Bounds on the lowest ²B₂ and ⁴B₂ levels of three electrons on charges 3/2, 3/2 and 1/2 (equilateral triangle, R = 2.5 bohr)

Three electrons move in the continuum around fixed point charges: X(1), X(2) and X(3) form an equilateral triangle of side R, where R = 2.5. In atomic units Ĥ = h₁ + h₂ + h₃ + 1/r₁₂ + 1/r₁₃ + 1/r₂₃, with h = −∇²/2 − (3/2)/r_X(1) − (3/2)/r_X(2) − (1/2)/r_X(3). Energies omit the Coulomb energy among the centres, 2·(3/4)/2.5 + (9/4)/2.5 = 1.5. The point group is C2v, with X(1) at (0, 1.25, −0.31), X(2) at (0, −1.25, −0.31) and X(3) at (0, 0, 1.86). In each of the sectors ²B₂ (transforming like y) and ⁴B₂, the levels are E₀ ≤ E₁ ≤ …, with each multiplet counted once. Enclose E₀.

Bounds are rounded outwards (lower ones and ρ down, upper ones up). Percentage gaps come from the printed numbers.

The simplest bound unites the centres. With the hydrogen-like g_A = −∇²/2 − 3.5/r_A, h = (3/7)g_X(1) + (3/7)g_X(2) + (1/7)g_X(3), so dropping the repulsion and filling each g's shells gives at least −13.78125 for doublets (1s² 2s) and −9.1875 for quartets (1s 2s 2p). The states of h below −0.296 are counted by the eigenvalues above 1 of its Birman–Schwinger kernel. Expanding that in 1518 Sturmians, with a bound on the rest, shows that eigenvalue number 30 is at most 0.967, so there are only 29: 12×a₁ + 7×b₂ + 7×b₁ + 3×a₂. Gaussian orbitals |i⟩ approximate those, and 4×a₁ + 2×b₂ + a₂ + b₁ more allow for correlation. Bounds on their residuals prove h ≥ Σ eᵢ|i⟩⟨i| − 0.296(1 − P), where P projects on all 37. These are the main ones used below, with their radius about the centre of charge, their mean inverse distance from each kind of centre (which shows where they sit) and their e:

orbital | √⟨r²⟩ | ⟨1/r_X(1)⟩ | ⟨1/r_X(3)⟩ | e
1a₁ | 1.51 | 0.94 | 0.44 | −2.0590
1b₂ | 1.72 | 1.02 | 0.40 | −1.7695
2a₁ | 2.29 | 0.47 | 0.76 | −1.1136
1b₁ | 2.45 | 0.46 | 0.38 | −0.9884
3a₁ | 3.2 | 0.43 | 0.31 | −0.8170
4a₁ | 2.9 | 0.48 | 0.34 | −0.8063
2b₂ | 3.4 | 0.38 | 0.38 | −0.7138
1a₂ | 3.4 | 0.37 | 0.29 | −0.6616
3b₂ | 3.9 | 0.37 | 0.25 | −0.6607
5a₁ | 3.6 | 0.32 | 0.37 | −0.6122

Without repulsion a configuration has its bare energy, the sum of its e. Bazley's projection restores part of the repulsion: by Cauchy–Schwarz, 1/r₁₂ is at least the operator that is (Q r₁₂ Q)⁻¹ on a set Q of orbital pairs and 0 elsewhere. One use of it is to split Ĥ into pairs, as half the sum of hᵢ + hⱼ + 2/rᵢⱼ. Each term is then above −3.048 (³B₂) as a triplet and −3.114 (¹A₁) as a singlet. That gives (3/4)(−3.048 − 3.114) ≥ −4.622 for doublets, which have on average 3/2 pairs of each kind, and (3/2)(−3.048) ≥ −4.572 for quartets, whose three pairs are all triplets. With the three projected repulsions kept together, a state with an electron outside P is only known to lie above the other two electrons' bound plus that electron's −0.296. That is a ceiling on the bounds, at −3.557 − 0.296 = −3.853 for doublets and −3.429 − 0.296 = −3.725 for quartets. With all pairs in Q, the sectors with the lowest bounds are:

sector | lowest configuration | bare | configurations | E₀ ≥
²B₂ | (1a₁)² 1b₂ | −2.0590 − 2.0590 − 1.7695 = −5.8875 | 4288 | −4.301
²A₁ | 1a₁ (1b₂)² | −2.0590 − 1.7695 − 1.7695 = −5.5980 | 4512 | −4.048
²B₁ | (1a₁)² 1b₁ | −2.0590 − 2.0590 − 0.9884 = −5.1064 | 4144 | ceiling
²A₂ | 1a₁ 1b₂ 1b₁ | −2.0590 − 1.7695 − 0.9884 = −4.8169 | 3928 | ceiling
⁴B₂ | 1a₁ 1b₂ 2a₁ | −2.0590 − 1.7695 − 1.1136 = −4.9421 | 1982 | −3.809
⁴A₂ | 1a₁ 1b₂ 1b₁ | −2.0590 − 1.7695 − 0.9884 = −4.8169 | 1892 | ceiling
⁴A₁ | 1a₁ 1b₂ 2b₂ | −2.0590 − 1.7695 − 0.7138 = −4.5423 | 1968 | ceiling
⁴B₁ | 1a₁ 1b₂ 1a₂ | −2.0590 − 1.7695 − 0.6616 = −4.4901 | 1928 | ceiling

The next bare energies in ²B₂ are 1a₁ 1b₂ 2a₁ at −4.9421, (1a₁)² 2b₂ at −4.8318 and (1a₁)² 3b₂ at −4.7787. The next bare energies in ⁴B₂ are 1a₁ 1b₂ 3a₁ at −4.6455, 1a₁ 1b₂ 4a₁ at −4.6348 and 1a₁ 1b₂ 5a₁ at −4.4407. With Q limited to pairs of the lowest orbitals (26 s in all), the ceiling and the first two levels' bounds are:

orbitals | ²B₂ ceiling | E₀ ≥ | E₁ ≥ | ⁴B₂ ceiling | E₀ ≥ | E₁ ≥
2 | −3.886 | −4.567 | −4.388 | −3.749 | −4.567 | −4.270
3 | −3.884 | −4.386 | −4.302 | −3.749 | −4.270 | −4.260
4 | −3.883 | −4.384 | −4.300 | −3.749 | −4.270 | −4.260
6 | −3.872 | −4.364 | −4.290 | −3.740 | −4.056 | −3.984
9 | −3.872 | −4.356 | −4.054 | −3.737 | −4.054 | −3.982
13 | −3.870 | −4.354 | −3.979 | −3.737 | −3.881 | −3.875
29 | −3.867 | −4.345 | ceiling | −3.734 | −3.827 | ceiling
33 | −3.858 | −4.322 | ceiling | −3.728 | −3.816 | ceiling
37 | −3.853 | −4.301 | ceiling | −3.725 | −3.809 | ceiling

For a normalized ψ of K symmetrized correlated Gaussians, λ = ⟨Ĥ⟩ is an upper bound and r = (Ĥ − λ)ψ is the residual. If λ < ρ ≤ E₁, then (Ĥ − E₀)(Ĥ − ρ) ≥ 0, which gives Temple's E₀ ≥ λ − ‖r‖²/(ρ − λ). Even with half its kinetic energy, h is certified to stay above −3.4. So with T the electrons' kinetic energy and any s > 0, Ĥ + c ≥ (T + s)/2 for c = 10.2 + s/2. Dividing the product by Ĥ + c discounts the residual's short wavelengths, and gives the weighted bound E₀ ≥ λ − μ(ρ + c)/(ρ − λ) for a certified μ ≥ 2⟨r|(T + s)⁻¹|r⟩. Both norms are rounded up far enough to cover the rounding of λ.

²B₂ has ρ = −3.853, s = 2 and c = 11.2:

K | λ | ‖r‖² | μ | Temple's bound | weighted bound | seconds
4 | −4.188 | 2.70 | 0.102 | −12.25 | −6.425 | 0.3
8 | −4.221 | 1.80 | 0.0450 | −9.12 | −5.120 | 0.7
16 | −4.239 | 1.55 | 0.0178 | −8.26 | −4.578 | 1.6
32 | −4.245 | 0.857 | 0.00607 | −6.44 | −4.359 | 4.7
64 | −4.2483 | 0.389 | 0.00170 | −5.233 | −4.2799 | 18
128 | −4.24891 | 0.222 | 0.000387 | −4.810 | −4.25610 | 68
256 | −4.24905 | 0.102 | 9.20×10⁻⁵ | −4.507 | −4.25076 | 280

In the last row ρ − λ = 0.39605, so the weighted bound subtracts 9.20×10⁻⁵·7.347/0.39605 ≤ 0.00171.

⁴B₂ has ρ = −3.725, s = 2 and c = 11.2:

K | λ | ‖r‖² | μ | Temple's bound | weighted bound | seconds
2 | −3.691 | 2.97 | 0.129 | no bound | no bound | 0.2
4 | −3.737 | 1.96 | 0.0637 | −167.1 | −43.417 | 0.4
8 | −3.771 | 1.45 | 0.0358 | −35.3 | −9.589 | 0.9
16 | −3.786 | 1.14 | 0.0171 | −22.5 | −5.882 | 2.1
32 | −3.793 | 0.760 | 0.00526 | −15.0 | −4.372 | 6.3
64 | −3.795 | 0.341 | 0.00157 | −8.67 | −3.963 | 21
128 | −3.7959 | 0.199 | 0.000345 | −6.61 | −3.8323 | 76

In the last row ρ − λ = 0.0709, so the weighted bound subtracts 0.000345·7.475/0.0709 ≤ 0.0364.

Here are the lower bounds together. In brackets is each one's gap to the best upper bound, relative to the ionization energy (the ion's ground energy, from a separate trial function, less this level's upper bound: −3.544 + 4.249 = 0.705 for ²B₂) and the mean electron repulsion (1.038 for ⁴B₂).

method | ²B₂ | ⁴B₂
united centres | −13.782 (1352%) | −9.188 (519%)
bare | −5.8875 (232%) | −4.9421 (110%)
pairs | −4.622 (53%) | −4.572 (75%)
Bazley, 37 orbitals | −4.301 (7.4%) | −3.809 (1.3%)
Temple | −4.507 (37%) | −6.61 (271%)
weighted | −4.25076 (0.24%) | −3.8323 (3.5%)
E₀ ∈ | [−4.25076, −4.24905] | [−3.809, −3.7959]

⁴B₂ − ²B₂ is in [0.44005, 0.45486], and the first row whose bound on ⁴B₂ proves that order is "Bazley, 37 orbitals". Adding 1.5 for the centres puts ⁴B₂ above −2.309, at least 0.066 above separated centres with one 1s electron on a charge 3/2, one 1s electron on another charge 3/2 and one 1s electron on a charge 1/2 (−9/8 − 9/8 − 1/8 = −2.375). The lowest doublet is ²B₂, as the same methods give ²A₁ ≥ −4.048 and at least −3.853 in every other sector. The lowest quartet is ⁴B₂, as the same methods give at least −3.725 in every other sector. The last trial functions have these means, which are not bounds (Σ runs over the electrons or their pairs, and equivalent centres are averaged):

state | kinetic energy | r₁₂ | Σ1/rᵢⱼ | Σ1/r_X(1) | Σ1/r_X(3)
²B₂ | 2.693 | 2.58 | 1.459 | 2.588 | 1.272
⁴B₂ | 2.726 | 3.31 | 1.038 | 2.274 | 1.472